Heat-bath dynamics of the Blume–Emery–Griffiths chain

Each site of an infinite chain has a spin +, 0 or −. A configuration's weight has a factor 1/4 for each bond +− or −+, 4 for each spin 0 and 2 for each spin +. At rate 1 each site is redrawn given all the others. Bound the generator's gap Δ in equilibrium.

All bounds are rounded outwards (lower ones down, upper ones up). The percentage width comes from the printed bounds, as does the percentage after “at least”, which is rounded down.

Minus the generator is H = Σhᵢ, with projectors hᵢ = 1 − (conditional average over site i). In each context, with a dot for that site, the odds of +:0:− are
32:64:1 in +·+
8:16:1 in +·0 0·+
2:16:1 in +·− −·+
2:4:1 in 0·0
1:8:2 in 0·− −·0
1:32:8 in −·−

Path coupling gives Δ ≥ κ if a one-site difference between two copies always heals faster, by κ, than it spreads. The difference heals at rate 1, and spreads at the total variation by which it shifts a neighbour's law. When the site beyond is +, 0, −, that is:
difference | either side | worst total
+/0 | 72/2425, 18/175, 27/209 | 54/209
+/− | 414/1843, 63/275, 111/779 | 126/275
0/− | 102/475, 15/77, 30/451 | 204/475
So κ = 1 − 126/275 = 149/275.

On 2 free sites (in parentheses) between fixed ones, the nonzero blocks of H are
+(++,+0,+−,0+,00,0−,−+,−0,−−)+: characteristic polynomial x(x − 2)⁴(46075x² − 91112x + 44749)(46075x² − 93188x + 46825), eigenvalues 0, 0.909, 0.931, 1.07, 1.09, …
+(++,+0,+−,0+,00,0−,−+,−0,−−)0 (and 1 more with this spectrum): eigenvalues 0, 0.846, 0.930, 1.07, 1.15, …
+(++,+0,+−,0+,00,0−,−+,−0,−−)− (and 1 more with this spectrum): eigenvalues 0, 0.832, 0.957, 1.04, 1.17, …
0(++,+0,+−,0+,00,0−,−+,−0,−−)0: characteristic polynomial x(x − 2)⁴(1925x² − 3709x + 1748)(1925x² − 3991x + 2030), eigenvalues 0, 0.822, 0.895, 1.10, 1.18, …
0(++,+0,+−,0+,00,0−,−+,−0,−−)− (and 1 more with this spectrum): eigenvalues 0, 0.835, 0.924, 1.08, 1.17, …
−(++,+0,+−,0+,00,0−,−+,−0,−−)−: characteristic polynomial x(x − 2)⁴(8569x² − 16901x + 8260)(8569x² − 17375x + 8734), eigenvalues 0, 0.893, 0.921, 1.08, 1.11, …

A short certificate, checked exactly, is M = {h₁,h₂} + ΣᵢΣ_P aᵢ(P) Pᵢ ≥ 0, where h = ΣP, with one projector P for each context:
context | a₁, a₂ | 1 − Σa
+·+, 0·+, 0·0, −·+, −·0, −·− | 0.2, 0.16 | 0.64
+·0, 0·− | 0.15, 0.21 | 0.64
+·− | 0.1, 0.26 | 0.64
The anticommutators have total weight 1 at distance 1, as in H², and farther terms commute and have products ≥ 0. So the translates of M add up to at most H² − 0.64H, and Δ ≥ 0.64.

The transfer matrix on +, 0, − is [[8,16,1], [8,16,4], [2,16,4]]/4. From 8x³ − 56x² + 15x + 36 = 0 its top eigenvalue is 6.614, with left vector (1, 2.198, 0.4360) and right (1, 1.099, 0.8721). Unrounded, these give P(++) = 0.079677, P(+0) = 0.175113, P(+−) = 0.008686, P(0+) = 0.175113, P(00) = 0.384862, P(0−) = 0.076357, P(−+) = 0.008686, P(−0) = 0.076357, P(−−) = 0.015149.

Upper bounds. A test function Σₓe^(ikx)uₓ gives Δ ≤ f/S, its Dirichlet form over its variance, per site. Below, [w] is 1 where the string w occurs and 0 elsewhere. For u = spin at k = 0, f sums probability × rate × |change|² over one direction of each move that contributes: +(0→+)+ 0.04819 × 32/97 × 1; +(0→+)0 0.1059 × 8/25 × 1; +(0→+)− 0.02101 × 2/19 × 1; +(−→+)+ 0.0007530 × 32/97 × 4; +(−→+)0 0.006619 × 8/25 × 4; +(−→+)− 0.001313 × 2/19 × 4; +(−→0)+ 0.0007530 × 64/97 × 1; +(−→0)0 0.006619 × 16/25 × 1; +(−→0)− 0.001313 × 16/19 × 1; 0(0→+)+ 0.1059 × 8/25 × 1; 0(0→+)0 0.2328 × 2/7 × 1; 0(0→+)− 0.04618 × 1/11 × 1; 0(−→+)+ 0.006619 × 8/25 × 4; 0(−→+)0 0.05819 × 2/7 × 4; 0(−→+)− 0.01155 × 1/11 × 4; 0(−→0)+ 0.006619 × 16/25 × 1; 0(−→0)0 0.05819 × 4/7 × 1; 0(−→0)− 0.01155 × 8/11 × 1; −(0→+)+ 0.02101 × 2/19 × 1; −(0→+)0 0.04618 × 1/11 × 1; −(0→+)− 0.009163 × 1/41 × 1; −(−→+)+ 0.001313 × 2/19 × 4; −(−→+)0 0.01155 × 1/11 × 4; −(−→+)− 0.002291 × 1/41 × 4; −(−→0)+ 0.001313 × 16/19 × 1; −(−→0)0 0.01155 × 8/11 × 1; −(−→0)− 0.002291 × 32/41 × 1. S is the Fourier sum of the covariances at all distances, and both come from unrounded values. The best few distinct bounds from each length of string, with k the best multiple of π/2 or π/3 for each u:
u | mean | covariance at distance 0, 1, … | k | S | f | Δ ≤
spin | 0.163 | 0.337, 0.0508, 0.00821 | 0 | 0.4580 | 0.3204 | 0.700
[0] | 0.636 | 0.231, −0.0201, 0.00243 | π | 0.2768 | 0.2262 | 0.818
[−] | 0.100 | 0.0902, 0.00511, 0.00170 | 0 | 0.1042 | 0.08656 | 0.831
[0] − [−] | 0.536 | 0.449, −0.0401, 0.00464 | π | 0.5395 | 0.4388 | 0.814
[+0] | 0.175 | 0.144, −0.0307, 0.00136 | π | 0.209 | 0.250 | 1.20
[0−] | 0.0764 | 0.0705, −0.00583, 0.00115 | 0 | 0.0612 | 0.0668 | 1.10
[0+0] | 0.116 | 0.103, −0.0135, 0.00774 | π | 0.147 | 0.174 | 1.19
[0−0] | 0.0582 | 0.0548, −0.00339, 0.00194 | π | 0.0658 | 0.0795 | 1.21
Optimizing u on 2, 3, 4, 5 sites (6, 18, 54, 162 parameters, 0.2 s) gives Δ ≤ 0.6916, 0.690402, 0.690393, 0.690392 at k = 0.

Lower bounds. Let εₘ be the least nonzero level of m consecutive terms with the worst fixed boundary. Terms more than 1 apart commute, so their products are ≥ 0, and ‖h‖ ≤ 1. Squaring the block and adding its translates, as Knabe did, then gives Δ ≥ (mεₘ − 1)/(m − 1). Gosset and Mozgunov's weights j(m + 1 − j) on the terms give (25/18)(ε₃ − 3/10) at m = 3. More flexibly, a semidefinite program makes Σᵢⱼhᵢhⱼ/(m − |i − j|) − γΣhᵢ/m + Y⊗1 − 1⊗Y ≥ 0 on the block, where Y acts on the excited states of m − 1 terms, within each class of strings that they connect. Over all translates Y cancels and only distant products are missing, so H² ≥ γH and Δ ≥ γ.
m | largest matrix | εₘ ≥ | that boundary | Knabe | Gosset–Mozgunov | unknowns in Y | γ | seconds
2 | 9 | 0.8218 | 0…0 | 0.6436 | 0.6436 | 27 | 0.663 | 0.05
3 | 27 | 0.7654 | 0…0 | 0.6481 | 0.646 | 324 | 0.68963 | 0.2
4 | 81 | 0.7398 | 0…0 | 0.653 | 0.642 | 3159 | 0.690341 | 8
5 | 243 | 0.7255 | 0…0 | 0.656 | 0.637 | – | not run | 0.2

What mattered at m = 3. Each version of that inequality is limited by a worst block state (uncertified), whose products at distance 0, 1, … add up to about the best γ, in units of its energy. With Y = 0 it has 25, 50, 25% of its energy on successive terms, whereas Y forces equal shares.
version | % of its energy in the leading contexts | products by distance | γ
Y = 0 | 0·0: 62, +·0: 11, 0·+: 11, 0·−: 6, the rest: 10 | 1.000, −0.352, 0.001 | 0.649
no products beyond distance 1 | 0·0: 54, +·0: 12, 0·+: 12, 0·−: 7, the rest: 15 | 1.000, −0.331 | 0.669
full | 0·0: 55, +·0: 12, 0·+: 12, 0·−: 7, the rest: 14 | 1.000, −0.313, 0.002 | 0.68963

So 0.690341 ≤ Δ ≤ 0.690392, a width of 0.0074% of the upper bound. The level ε₅ exceeds Δ by at least 5.0%.